Ground-state bootstrap of three planar rotors with ferromagnetic coupling

The angles φⱼ have period 2π, and nⱼ = −i ∂/∂φⱼ has no cut-off. H = n₁² + n₂² + 0.5n₃² + V, with
  V = −3 cos(φ₁ − φ₃) − 3 cos(φ₁ − φ₂) − cos 3φ₁ + 2 cos 3φ₂ − 4 cos 3φ₃.
Bound the ground energy E₀ on both sides.

Bounds are rounded outwards (lower ones down, upper ones up). Gaps and growth factors come from the printed numbers.

The ground state is invariant under (φ₁, φ₂, φ₃) → (−φ₁, −φ₂, −φ₃). For an angle θ, write i[H, θ] = 2κm with [θ, m] = i, and V′ = i[m, V]. The stationarity of m sin tθ is the recursion 2κt⟨m cos tθ m⟩ = ⟨V′ sin tθ⟩ − ½κt³⟨cos tθ⟩. For instance, at t = 1:
  θ = 3φ₁: κ = 9, m = (1/3)n₁, V′ = sin(φ₁ − φ₃) + sin(φ₁ − φ₂) + sin 3φ₁
    ⟨m cos θ m⟩ = (1 − 9⟨cos 3φ₁⟩ + ⟨cos(2φ₁ + φ₂)⟩ + ⟨cos(2φ₁ + φ₃)⟩ − ⟨cos(4φ₁ − φ₃)⟩ − ⟨cos(4φ₁ − φ₂)⟩ − ⟨cos 6φ₁⟩)/36
  θ = φ₁ − φ₃: κ = 1.5, m = (2n₁ − n₃)/3, V′ = 3 sin(φ₁ − φ₃) + 2 sin(φ₁ − φ₂) + 2 sin 3φ₁ − 4 sin 3φ₃
    ⟨m cos θ m⟩ = (6 − 3⟨cos(φ₁ − φ₃)⟩ + 4⟨cos(φ₂ − φ₃)⟩ + 4⟨cos(2φ₁ + φ₃)⟩ + 8⟨cos(φ₁ + 2φ₃)⟩ − 6⟨cos(2φ₁ − 2φ₃)⟩ − 4⟨cos(2φ₁ − φ₂ − φ₃)⟩ − 4⟨cos(4φ₁ − φ₃)⟩ − 8⟨cos(φ₁ − 4φ₃)⟩)/12
  θ = φ₁ − φ₂: κ = 2, m = 0.5n₁ − 0.5n₂, V′ = 1.5 sin(φ₁ − φ₃) + 3 sin(φ₁ − φ₂) + 1.5 sin 3φ₁ + 3 sin 3φ₂
    ⟨m cos θ m⟩ = (6 − 4⟨cos(φ₁ − φ₂)⟩ + 3⟨cos(φ₂ − φ₃)⟩ + 3⟨cos(2φ₁ + φ₂)⟩ − 6⟨cos(φ₁ + 2φ₂)⟩ − 3⟨cos(2φ₁ − φ₂ − φ₃)⟩ − 6⟨cos(2φ₁ − 2φ₂)⟩ − 3⟨cos(4φ₁ − φ₂)⟩ + 6⟨cos(φ₁ − 4φ₂)⟩)/16

For a real periodic F, H is the local energy ε = (H exp F)/exp F plus a positive form in the operators ∂ⱼ − ∂ⱼF. Take
  F = 0.4 cos(φ₁ − φ₃) + 0.6 cos(φ₁ − φ₂) + 0.1 cos 3φ₁ − 0.2 cos 3φ₂ + 0.5 cos 3φ₃
  ∂₁F = −0.4 sin(φ₁ − φ₃) − 0.6 sin(φ₁ − φ₂) − 0.3 sin 3φ₁
  ∂₂F = 0.6 sin(φ₁ − φ₂) + 0.6 sin 3φ₂
  ∂₃F = 0.4 sin(φ₁ − φ₃) − 1.5 sin 3φ₃
  ε = −1.2675 − 2.4 cos(φ₁ − φ₃) − 1.8 cos(φ₁ − φ₂) − 0.24 cos(φ₂ − φ₃) − 0.1 cos 3φ₁ − 0.18 cos(2φ₁ + φ₂) − 0.12 cos(2φ₁ + φ₃) + 0.36 cos(φ₁ + 2φ₂) − 0.3 cos(φ₁ + 2φ₃) + 0.2 cos 3φ₂ − 1.75 cos 3φ₃ + 0.12 cos(2φ₁ − 2φ₃) + 0.24 cos(2φ₁ − φ₂ − φ₃) + 0.36 cos(2φ₁ − 2φ₂) + 0.12 cos(4φ₁ − φ₃) + 0.18 cos(4φ₁ − φ₂) + 0.3 cos(φ₁ − 4φ₃) − 0.36 cos(φ₁ − 4φ₂) + 0.045 cos 6φ₁ + 0.18 cos 6φ₂ + 0.5625 cos 6φ₃
A sum of squares proves ε ≥ −6.5, so E₀ ≥ −6.5.

At level L, an operator O combines products of up to L of V's exponentials, and of up to L − 1 with one nⱼ. Every state has ⟨O†O⟩ ≥ 0, and the ground state is stationary and has ⟨O†[H, O]⟩ ≥ 0 too. The least and greatest ⟨H⟩ that they allow bound E₀, by exactly checked semidefinite duals. The gap is from the lower bound to the best trial energy, relative to the energy gained from V, −E₀ ≈ 5.02.

L | operators | lower, from ⟨O†O⟩ alone | lower | upper | gap | seconds
1 | 14 | −6.66 | −6.16 | none | 0.23 | 0.1
2 | 94 | −5.102 | −5.054 | 0.98 | 0.0060 | 61

Trial states give E₀ ≤ −4.76 (a product state) and E₀ ≤ −5.024 (all |nⱼ| ≤ 13). With constraints left out at level 2:

restriction | lower | distance from the best trial energy grows by
⟨O†[H, O]⟩ ≥ 0 only at level 1, stationarity kept | −5.089 | ×2.2
no new operator uses 3φ₂ | −5.111 | ×2.9
no new operator uses 3φ₃ | −5.22 | ×6.5

The constraints bound other means too. The last two columns are uncertified.

mean of | certified at level 2, with ⟨H⟩ ≤ the trial energy | an optimum of ⟨O†O⟩ ≥ 0 at level 1 | product state
cos(φ₁ − φ₂) | [0.660, 0.697] | 0.78 | 0.59
cos(φ₁ − φ₃) | [0.785, 0.814] | 0.82 | 0.83

Second-order perturbation theory gives −7.31, which is provably too low. The harmonic approximation min V + ½Σω, with min V ≈ −11.886 and ω ≈ 4.83, 6.21, 6.40, gives −3.166, which is provably too high.